Ground-state bootstrap of three planar rotors with dipole-like coupling

The angles φⱼ have period 2π, and nⱼ = −i ∂/∂φⱼ has no cut-off. H = n₁² + 2n₂² + n₃² + V, with
  V = −9 cos(φ₁ + φ₂) − 9 cos(φ₁ + φ₃) − 3 cos(φ₁ − φ₃) − 3 cos(φ₁ − φ₂) − 9 cos(φ₂ + φ₃) − 3 cos(φ₂ − φ₃).
Bound the ground energy E₀ on both sides.

Bounds are rounded outwards (lower ones down, upper ones up). Gaps and growth factors come from the printed numbers.

The ground state is invariant under (φ₁, φ₂, φ₃) → (−φ₁, −φ₂, −φ₃), (φ₁, φ₂, φ₃) → (φ₁ + π, φ₂ + π, φ₃ + π) and (φ₁, φ₃) → (φ₃, φ₁). For an angle θ, write i[H, θ] = 2κm with [θ, m] = i, and V′ = i[m, V]. The stationarity of m sin tθ is the recursion 2κt⟨m cos tθ m⟩ = ⟨V′ sin tθ⟩ − ½κt³⟨cos tθ⟩. For instance, at t = 1:
  θ = φ₁ + φ₂: κ = 3, m = (n₁ + 2n₂)/3, V′ = 9 sin(φ₁ + φ₂) + 3 sin(φ₁ + φ₃) + sin(φ₁ − φ₃) − sin(φ₁ − φ₂) + 6 sin(φ₂ + φ₃) + 2 sin(φ₂ − φ₃)
    ⟨m cos θ m⟩ = (9 + ⟨cos 2φ₁⟩ − 3⟨cos(φ₁ + φ₂)⟩ + 2⟨cos(φ₁ + φ₃)⟩ + 6⟨cos(φ₁ − φ₃)⟩ − ⟨cos 2φ₂⟩ + ⟨cos(φ₂ + φ₃)⟩ + 3⟨cos(φ₂ − φ₃)⟩ − 9⟨cos(2φ₁ + 2φ₂)⟩ − 3⟨cos(2φ₁ + φ₂ + φ₃)⟩ − ⟨cos(2φ₁ + φ₂ − φ₃)⟩ − 6⟨cos(φ₁ + 2φ₂ + φ₃)⟩ − 2⟨cos(φ₁ + 2φ₂ − φ₃)⟩)/12
  θ = φ₁ + φ₃: κ = 2, m = 0.5n₁ + 0.5n₃, V′ = 4.5 sin(φ₁ + φ₂) + 9 sin(φ₁ + φ₃) + 1.5 sin(φ₁ − φ₂) + 4.5 sin(φ₂ + φ₃) − 1.5 sin(φ₂ − φ₃)
    ⟨m cos θ m⟩ = (18 + 3⟨cos(φ₁ + φ₂)⟩ − 4⟨cos(φ₁ + φ₃)⟩ + 9⟨cos(φ₁ − φ₂)⟩ + 3⟨cos(φ₂ + φ₃)⟩ + 9⟨cos(φ₂ − φ₃)⟩ − 9⟨cos(2φ₁ + φ₂ + φ₃)⟩ − 18⟨cos(2φ₁ + 2φ₃)⟩ − 3⟨cos(2φ₁ − φ₂ + φ₃)⟩ − 9⟨cos(φ₁ + φ₂ + 2φ₃)⟩ − 3⟨cos(φ₁ − φ₂ + 2φ₃)⟩)/16

For a real periodic F, H is the local energy ε = (H exp F)/exp F plus a positive form in the operators ∂ⱼ − ∂ⱼF. Take
  F = 0.8 cos(φ₁ + φ₂) + 1.3 cos(φ₁ + φ₃) + 0.9 cos(φ₁ − φ₃) + 0.4 cos(φ₁ − φ₂) + 0.8 cos(φ₂ + φ₃) + 0.4 cos(φ₂ − φ₃)
  ∂₁F = −0.8 sin(φ₁ + φ₂) − 1.3 sin(φ₁ + φ₃) − 0.9 sin(φ₁ − φ₃) − 0.4 sin(φ₁ − φ₂)
  ∂₂F = −0.8 sin(φ₁ + φ₂) + 0.4 sin(φ₁ − φ₂) − 0.8 sin(φ₂ + φ₃) − 0.4 sin(φ₂ − φ₃)
  ∂₃F = −1.3 sin(φ₁ + φ₃) + 0.9 sin(φ₁ − φ₃) − 0.8 sin(φ₂ + φ₃) + 0.4 sin(φ₂ − φ₃)
  ε = −4.9 − 0.32 cos 2φ₁ − 7.84 cos(φ₁ + φ₂) − 7.68 cos(φ₁ + φ₃) − 2.8 cos(φ₁ − φ₃) − 3.2 cos(φ₁ − φ₂) + 0.64 cos 2φ₂ − 7.84 cos(φ₂ + φ₃) − 3.2 cos(φ₂ − φ₃) − 0.32 cos 2φ₃ + 0.96 cos(2φ₁ + 2φ₂) + 1.04 cos(2φ₁ + φ₂ + φ₃) + 0.72 cos(2φ₁ + φ₂ − φ₃) + 1.69 cos(2φ₁ + 2φ₃) + 0.81 cos(2φ₁ − 2φ₃) + 0.52 cos(2φ₁ − φ₂ + φ₃) + 0.36 cos(2φ₁ − φ₂ − φ₃) + 0.24 cos(2φ₁ − 2φ₂) + 1.28 cos(φ₁ + 2φ₂ + φ₃) + 0.64 cos(φ₁ + 2φ₂ − φ₃) + 1.04 cos(φ₁ + φ₂ + 2φ₃) + 0.36 cos(φ₁ + φ₂ − 2φ₃) + 0.52 cos(φ₁ − φ₂ + 2φ₃) + 0.72 cos(φ₁ − φ₂ − 2φ₃) + 0.32 cos(φ₁ − 2φ₂ + φ₃) + 0.64 cos(φ₁ − 2φ₂ − φ₃) + 0.96 cos(2φ₂ + 2φ₃) + 0.24 cos(2φ₂ − 2φ₃)
A sum of squares proves ε ≥ −25.8, so E₀ ≥ −25.8.

At level L, an operator O combines products of up to L of V's exponentials, and of up to L − 1 with one nⱼ. Every state has ⟨O†O⟩ ≥ 0, and the ground state is stationary and has ⟨O†[H, O]⟩ ≥ 0 too. The least and greatest ⟨H⟩ that they allow bound E₀, by exactly checked semidefinite duals. The gap is from the lower bound to the best trial energy, relative to the zero-point energy, E₀ − min V ≈ 11.2.

L | operators | lower, from ⟨O†O⟩ alone | lower | upper | gap | seconds
1 | 16 | −25.54 | −25.44 | none | 0.054 | 0.1
2 | 94 | −24.861 | −24.8432 | −23.11 | 3.7×10⁻⁴ | 5

Trial states give E₀ ≤ −24.67 (a product state) and E₀ ≤ −24.8391 (all |nⱼ| ≤ 9). With constraints left out at level 2:

restriction | lower | distance from the best trial energy grows by
only multiples of one term's angle | −24.8464 | ×1.8
no new operator uses φ₁ + φ₂ or φ₂ + φ₃ | −24.850 | ×2.7
no new operator uses φ₁ + φ₃ | −24.8465 | ×1.8
no new operator uses φ₁ − φ₃ | −24.8455 | ×1.6
no new operator uses φ₁ − φ₂ or φ₂ − φ₃ | −24.8452 | ×1.5

The constraints bound other means too. The last two columns are uncertified.

mean of | certified at level 2, with ⟨H⟩ ≤ the trial energy | an optimum of ⟨O†O⟩ ≥ 0 at level 1 | product state
cos(φ₁ − φ₂) | [0.80187, 0.80257] | 0.80 | 0.83
cos(φ₁ + φ₂) | [0.83724, 0.83770] | 0.84 | 0.83
cos(φ₁ − φ₃) | [0.83219, 0.83299] | 0.83 | 0.85
cos(φ₁ + φ₃) | [0.86335, 0.86396] | 0.86 | 0.85
n₁² | [1.5570, 1.5613] | 1.36 | 1.59
n₁n₂ | [0.1609, 0.1627] | 0.15 | 0 within 10⁻⁴

The harmonic approximation min V + ½Σω, with min V ≈ −36 and ω ≈ 6, 6.93, 10.39, gives −24.34, which is provably too high.